Stability against breakup of a negative biexciton with hole mass 2 and electron masses 3, 3 and 1 in a plane

Five point charges move in a continuous plane, with H = Σ pᵢ²/2mᵢ + Σᵢ<ⱼ qᵢqⱼ/rᵢⱼ and ħ = 1. Particles 1 to 5 have charges −1, −1, +1, +1, −1 and masses 3, 3, 2, 2, 1. E is the bottom of the spectrum, at zero total momentum, with identical particles symmetric in space. Labels such as 13 name groups of particles. Is there a bound state, and by how much?

All bounds are rounded outwards (lower ones down, upper ones up). Percentages come from the printed numbers and, except the first trial function's, are rounded down.

By the HVZ theorem the continuum starts at the lowest breakup into two fragments. A trial energy proves binding only against lower bounds on those. A fragment with no attraction counts as 0, and a pair with attraction −g/r and ν = 1/mᵢ + 1/mⱼ has −2g²/ν. Triples are bounded below by a verified local energy (Barta) or by their pairs, and quadruples by a splitting into triples. Upper bounds come from Gaussians or from their own breakups. Rounded outwards:
13, 14, 23, 24: g = 1, ν = 5/6, energy −2.4
35, 45: g = 1, ν = 1.5, energy [−1.3334, −1.3333]
123, 124: [−2.7327, −2.7124], at least 13% below its pair 13
134, 234: [−2.7020, −2.6795], at least 11% below its pair 13
135, 145, 235, 245: [−2.4128, −2.4032], at least 0.13% below its pair 13
345: [−1.5287, −1.5181], at least 13% below its pair 35
1234: [−6.1767, −5.2746]
1235, 1245: [−3.0806, −2.7124]
1345, 2345: [−4.7447, −4.0945]

The breakups, up to symmetry, are:
fragments | their charges | energy
1234 + 5 | 0, −1 | [−6.1767, −5.2746]
135 + 24 | −1, 0 | [−4.8128, −4.8032]
1345 + 2 | 0, −1 | [−4.7447, −4.0945]
123 + 45 | −1, 0 | [−4.0661, −4.0457]
1235 + 4 | −2, +1 | [−3.0806, −2.7124]
134 + 25 | +1, −2 | [−2.7020, −2.6795]
345 + 12 | +1, −2 | [−1.5287, −1.5181]
125 + 34 | −3, +2 | 0
The lowest is 1234 + 5.

A first trial function is exp(−Σ aᵢⱼrᵢⱼ²), with a₁₃ = a₁₄ = a₂₃ = a₂₄ = 0.97, a₃₅ = a₄₅ = 0.0047 and the rest zero. Its kinetic energy is Σaν ≈ (4 × 0.97 × 5/6 + 2 × 0.0047 × 1.5) ≈ 3.25. Each ⟨1/r⟩ is √(2π/Ω), where Ω is the pair's resistance in a network of conductances aᵢⱼ: Ω₁₂ = 1.031, Ω₁₃ = Ω₁₄ = Ω₂₃ = Ω₂₄ = 0.7726, Ω₁₅ = Ω₂₅ = 106.9, Ω₃₄ = 1.028, Ω₃₅ = Ω₄₅ = 106.6. The potential energy is 2.469 − 4 × 2.852 + 2 × 0.2424 + 2.472 − 2 × 0.2428 ≈ −6.47. The total, about −3.22, is 48% short of −6.1767.

Sums of such Gaussians, symmetrized and with every aᵢⱼ locally optimized as a random search adds terms, under a growing cap on their widths, give in ball arithmetic the upper bounds U. Margins are relative, and rounded down.
Gaussians | U | margin below −6.1767 | below −5.2746 (no proof) | seconds
1 | −4.33 | −29.9% | −18.0% | 0.1
4 | −5.06 | −18.1% | −4.07% | 0.6
12 | −5.24 | −15.2% | −0.656% | 1.5
35 | −5.3025 | −14.2% | 0.528% | 3.2
100 | −5.3216 | −13.9% | 0.891% | 8.1
300 | −5.3250 | −13.8% | 0.955% | 40

The best U is 0.050 below the fragments' own upper bound, but two upper bounds prove nothing. Binding stays unproved until 1234 + 5 can be shown to lie above −5.3250. A separate splitting of H into triples gives E ≥ −7.548, so the binding energy is at most 2.28.

In the last trial state (⟨1/r⟩ is rounded so as to raise the energy, and ⟨r⟩ is uncertified):
pairs | qᵢqⱼ | ⟨1/r⟩ | ⟨r⟩ | ⟨r⟩ of the pair alone
12 | +1 | 2.0205 | 0.752 | –
13, 14, 23, 24 | −1 | 3.5725 | 0.590 | 0.417
15, 25 | +1 | 0.81595 | 2.30 | –
34 | +1 | 2.0332 | 0.769 | –
35, 45 | −1 | 1.0226 | 2.25 | 0.750